A ring of 21 squares around 1/2 of a flux quantum

A B C D E ·
F G ○ H I J
K L M N O ·
P Q R S T U

A flux f = 1/2 threads the hole ○, and the lettered unit squares are field-free, with Neumann walls. Bound the lowest eigenvalue λ₁ of the continuum magnetic Laplacian.

Bounds, including those on the difference between two levels, are rounded outwards (lower ones down, upper ones up). Gaps and that difference come from the printed bounds.

For an upper bound, let ψ have constant modulus, and let its phase change only across the strips from the hole to the outside: C of length 1; FG and MR of length 2; HIJ of length 3. They add like resistors, to Σ1/length = 7/3, so λ₁ ≤ π²/(21×7/3) ≤ 0.202.

From below, split ψ into its means on the squares and a remainder, which costs at least π². That gives 1/λ₁ ≤ 1/a + 1/π², where a is the lowest level of the squares' graph Laplacian, with the phase π on LM and QR. Less 0.0556, that matrix has these Gaussian pivots:

square | neighbours | diagonal | pivot
A | B F | 1.9444 | 1.944
B | A C G | 2.9444 | 2.430
C | B D | 1.9444 | 1.533
D | C E H | 2.9444 | 2.292
E | D I | 1.9444 | 1.508
F | A G K | 2.9444 | 2.281
G | B F L | 2.9444 | 1.653
H | D I N | 2.9444 | 2.356
I | E H J O | 3.9444 | 2.555
J | I | 0.9444 | 0.553
K | F L P | 2.9444 | 2.301
L | G K M Q | 3.9444 | 2.524
M | L N R | 2.9444 | 2.548
N | H M O S | 3.9444 | 2.956
O | I N T | 2.9444 | 1.640
P | K Q | 1.9444 | 1.349
Q | L P R | 2.9444 | 1.286
R | M Q S | 2.9444 | 1.274
S | N R T | 2.9444 | 1.381
T | O S U | 2.9444 | 1.060
U | T | 0.9444 | 0.00075

All 21 are positive, so a > 0.0556 and λ₁ ≥ 0.0552. On Crouzeix–Raviart triangles of diameter h:

h | edges | Liu's bound | linear Ritz | gap/Ritz | time
1 | 139 | 0.0602 | 0.0744 | 19% | 10 ms
1/2 | 530 | 0.0637 | 0.0695 | 8.3% | 30 ms
1/4 | 2068 | 0.0653 | 0.0676 | 3.4% | 50 ms
1/8 | 8168 | 0.06599 | 0.06689 | 1.3% | 0.2 s

Given Liu's bound on a higher level, Lehmann–Goerisch with quartic elements encloses two.

f | graph bound | given | λ₁ | λ₂ | strips' bound
1/10 | 0.00324 | λ₃ ≥ 0.465 | 0.003907 to 0.003908 | 0.2535 to 0.2536 | π²/1225 ≤ 0.00806
1/5 | 0.0127 | λ₃ ≥ 0.488 | 0.01533 to 0.01534 | 0.2243 to 0.2245 | 4π²/1225 ≤ 0.0323
3/10 | 0.0276 | λ₃ ≥ 0.513 | 0.03318 to 0.03319 | 0.1887 to 0.1888 | 9π²/1225 ≤ 0.0726
2/5 | 0.0451 | λ₃ ≥ 0.532 | 0.05419 to 0.05421 | 0.1555 to 0.1556 | 16π²/1225 ≤ 0.129
9/20 | 0.0523 | λ₃ ≥ 0.537 | 0.06284 to 0.06285 | 0.1436 to 0.1437 | 81π²/4900 ≤ 0.164
1/2 | 0.0552 | λ₃ ≥ 0.539 | 0.06643 to 0.06644 | 0.1389 to 0.1390 | π²/49 ≤ 0.202

At f = 1/2 they avoid crossing by 0.0724 to 0.0726, and the lower quartic state has these probabilities, in percent and uncertified:

2.0 0.9 0.3 2.3 4.0   ·
3.1 2.6   ○ 4.3 5.3 5.9
4.5 4.8 5.7 6.2 6.7   ·
5.5 5.8 6.5 7.1 7.8 8.7